The transverse-field Ising model on an open chain of 6, at Γ = 4

With Pauli matrices on 6 sites, H = C − Γ Σ Xᵢ and C = Σ J ZᵢZⱼ over 5 bonds:
J = 2 on 2–3, 4–5
J = 1 on 3–4
J = −1 on 1–2, 5–6
Bound the lowest energy E₀.

Bounds are rounded outwards (lower ones down, upper ones up), and the values g(b) are rounded down before they are summed. Errors come from the printed bounds.

C is least, −7, in 2 configurations, such as {1,2,4} down. So −7 − 6×4 = −31 ≤ E₀ ≤ −24, the energy with every X = 1. Give each site half of its bonds' energy, of size at most ½Σ|J|. Xᵢ anticommutes with that, so E₀ ≥ −2×√(4² + 0.5²) − 4×√(4² + 1.5²) ≥ −25.151.

No off-diagonal element is positive, so E₀ ≥ min Hψ/ψ over configurations, for any ψ > 0 (Barta). Take ψ = r^(C/2) with r = 0.885. If flipping site i raises C by 2bᵢ, then Hψ/ψ = Σ g(bᵢ) with g(b) = −b/2 − 4×0.885ᵇ, which is at least −4.273 at b = 3, −4.04 at 1, −4.02 at −1, −4.271 at −3. The worst configuration at each value of C:
C | configurations | down spins of the worst | Hψ/ψ
−7 | 2 | {1,2,4} | 4g(3) + 2g(1) ≥ −25.172
−5 | 6 | {2,4} | 3g(3) + 2g(1) + g(−1) ≥ −24.919
−3 | 10 | {3} | 2g(3) + 2g(1) + 2g(−1) ≥ −24.666
−1 | 14 | {1,4} | 2g(3) + g(1) + 2g(−1) + g(−3) ≥ −24.897
1 | 14 | {2,3,4} | g(3) + 2g(1) + g(−1) + 2g(−3) ≥ −24.915
3 | 10 | {} | 2g(1) + 2g(−1) + 2g(−3) ≥ −24.662
5 | 6 | {1} | g(1) + 2g(−1) + 3g(−3) ≥ −24.893
7 | 2 | {2,3,4,5} | 2g(−1) + 4g(−3) ≥ −25.124
So Barta's bound is E₀ ≥ −25.172.

The eigenvector certifies −24.68688 ≤ E₀ ≤ −24.68687. It has mean X ≈ 0.97, and weight ≈ 0.073 on the 2 minima of C. Optimized Barta and Rayleigh bounds, with sizes counted after symmetry, and errors from that upper end relative to the 0.68687 that it gains below −24:
  log ψ ∝ C (1 parameter): −25.155 (68%) and −24.6829 (0.58%)
  a weight per bond (3 parameters): −25.126 (64%) and −24.6829 (0.58%)
  + ZᵢZⱼ at distance 2 (5 parameters): −24.743 (8.2%) and −24.68678 (0.013%)
  + all ZᵢZⱼ (9 parameters): −24.6937 (0.99%) and −24.68687 (<0.01%)
  + any function of each bᵢ (9 parameters): −24.6937 (0.99%) and −24.68687 (<0.01%)
Minimizing ⟨H⟩ subject only to ⟨O†O⟩ ≥ 0 needs no enumeration. It gives −24.6949 (1.2%; 30 moments) with O spanned by 1 and single Paulis, −24.6949 (1.2%; 44 moments) with bond ZZ too and −24.68688 (<0.01%; 158 moments) with all bond strings.

The two simple lower bounds at other fields, each retuned:
Γ | anticommutation ≥ | r | Barta ≥ | E₀ ≤
0.25 | −7.21 | 0.43 | −7.30 | −7.10
1 | −9.45 | 0.667 | −9.53 | −8.70
3 | −19.50 | 0.8512 | −19.51 | −18.91
10 | −60.48 | 0.9514 | −60.48 | −60.27